The spinless Salpeter equation for a particle of mass 1 in a Woods–Saxon well

In the continuum in three dimensions (ħ = c = 1), H = √(p² + 1) + V(r), with V = −2/(1 + e^(r − 10)). Bound the lowest level E for ℓ = 0, 1 and 3. Gaps are relative to the binding energy below 1.

Bounds are rounded outwards (lower ones down, upper ones up). Gaps come from the printed numbers.

Two local substitutes for the root give lower bounds. One is Herbst's inequality, which in the sector ℓ is |p| ≥ C/r with C = 2Γ(ℓ/2 + 1)²/Γ(ℓ/2 + ½)². It's applied after √(p² + 1) ≥ s|p| + √(1 − s²) for any s in [0, 1]. The other uses that the square root is operator monotone: for any φ(r), 1 + p² ≥ M = 1 + φ′ + (2ℓ + 2)φ/r − φ², so H ≥ V + √M if M ≥ 0. From above, the root lies below each tangent (1 + p² + μ²)/(2μ), which gives a Schrödinger operator, and Ritz's method can take it exactly in momentum space. All bounds are proved in interval arithmetic. Brackets show the gap to the best bound on the other side.

For ℓ = 0, where the binding energy is about 1.92 (uncertified):
- With C = 2/π and s = 0.16, V + 0.16C/r ≥ −1.97, with its minimum at r ≈ 4.2, and the mass adds about 0.987, so E ≥ −0.983 (3.1%).
- φ = r/√(400 + r²) gives M = 1 + 3/√(400 + r²) − r²/(400 + r²) − r²/(400 + r²)^(3/2) and E ≥ −0.946 (1.2%), tightest at r ≈ 4.9.
- φ = 2.10151r/√(400 + r²) − 1.31r/(20 + r) gives M = 1 + 6.30453/√(400 + r²) − 3.93/(20 + r) − 4.4163442801r²/(400 + r²) + 5.5059562r²/((20 + r)√(400 + r²)) + 1.31r/(20 + r)² − 1.7161r²/(20 + r)² − 2.10151r²/(400 + r²)^(3/2) and E ≥ −0.943 (1.0%), tightest at r ≈ 0 and 4.8.
- The best φ solves a Klein–Gordon problem: a validated node count shows 1 + p² ≥ max(−0.924 − V, 0)², so E ≥ −0.92400 (0.026%).
- The nonrelativistic tangent μ = 1 adds 1 to the level of p²/2 + V, at most −1.921247, so E ≤ −0.92124 (0.14%).
- The tangent μ = 1.058 adds about 1.001590 to the level of p²/2.116 + V, at most −1.924512, so E ≤ −0.92292 (0.056%).
- The radial function e^(−0.44r) has ⟨V⟩ ≈ −1.968226 and ⟨p²⟩ = 0.1936, so Jensen's inequality would put its kinetic term below 1.092521. Its momentum density, ∝ p²/(p² + 0.1936)⁴, gives about 1.086122, so E ≤ −0.88210 (2.2%).
- Polynomials of 4, 6 and 8 terms times e^(−0.8r) give E ≤ −0.91816, −0.92258 and −0.92350 (1.6 s).
So −0.92400 ≤ E ≤ −0.92350, a gap of 0.026%.

For ℓ = 1, where the binding energy is about 1.85 (uncertified):
- With C = π/2 and s = 0.29, V + 0.29C/r ≥ −1.897, with its minimum at r ≈ 5.2, and the mass adds about 0.957, so E ≥ −0.940 (4.6%).
- φ = 31r/(400 + r²) gives M = 1 + 155/(400 + r²) − 1023r²/(400 + r²)² and E ≥ −0.887 (1.8%), tightest at r ≈ 5.8.
- φ = 63r/(400 + r²) − 0.52r/√(25 + r²) gives M = 1 − 2.6/√(25 + r²) − 0.2704r²/(25 + r²) + 315/(400 + r²) + 0.52r²/(25 + r²)^(3/2) + 65.52r²/((400 + r²)√(25 + r²)) − 4095r²/(400 + r²)² and E ≥ −0.875 (1.1%), tightest at r ≈ 0 and 6.1.
- The best φ gives E ≥ −0.85508 (0.036%).
- The nonrelativistic tangent μ = 1 adds 1 to the level of p²/2 + V, at most −1.846791, so E ≤ −0.84679 (0.45%).
- The tangent μ = 1.11 adds about 1.005450 to the level of p²/2.22 + V, at most −1.858451, so E ≤ −0.85300 (0.11%).
- The radial function r e^(−0.58r) has ⟨V⟩ ≈ −1.950790 and ⟨p²⟩ = 0.3364, so Jensen's inequality would put its kinetic term below 1.156028. Its momentum density, ∝ p⁴/(p² + 0.3364)⁶, gives about 1.147814, so E ≤ −0.80297 (2.8%).
- Polynomials of 4, 6 and 8 terms times r e^(−1.2r) give E ≤ −0.84926, −0.85368 and −0.85442 (2.1 s).
So −0.85508 ≤ E ≤ −0.85442, a gap of 0.036%.

For ℓ = 3, where the binding energy is about 1.69 (uncertified):
- With C = 9π/8 and s = 0.49, V + 0.49C/r ≥ −1.677, with its minimum at r ≈ 6.2, and the mass adds about 0.872, so E ≥ −0.81 (7.2%).
- φ = 45r/(400 + r²) gives M = 1 + 405/(400 + r²) − 2115r²/(400 + r²)² and E ≥ −0.734 (2.7%), tightest at r ≈ 6.5.
- φ = 66r/(400 + r²) − 0.47r/√(25 + r²) gives M = 1 − 4.23/√(25 + r²) − 0.2209r²/(25 + r²) + 594/(400 + r²) + 0.47r²/(25 + r²)^(3/2) + 62.04r²/((400 + r²)√(25 + r²)) − 4488r²/(400 + r²)² and E ≥ −0.727 (2.3%), tightest at r ≈ 6.2.
- The best φ gives E ≥ −0.6895 (0.071%).
- The nonrelativistic tangent μ = 1 adds 1 to the level of p²/2 + V, at most −1.65635, so E ≤ −0.6563 (2.0%).
- The tangent μ = 1.25 adds 1.025 to the level of p²/2.5 + V, at most −1.71032, so E ≤ −0.6853 (0.25%).
- The radial function r³ e^(−0.82r) has ⟨V⟩ ≈ −1.90745 and ⟨p²⟩ = 0.6724, so Jensen's inequality would put its kinetic term below 1.29322. Its momentum density, ∝ p⁸/(p² + 0.6724)¹⁰, gives about 1.28142, so E ≤ −0.6260 (3.8%).
- Polynomials of 4, 6 and 8 terms times r³ e^(−1.5r) give E ≤ −0.6811, −0.6872 and −0.6883 (2.2 s).
So −0.6895 ≤ E ≤ −0.6883, a gap of 0.071%.

The step from ℓ = 0 to ℓ = 1 is therefore between 0.0684 and 0.0696.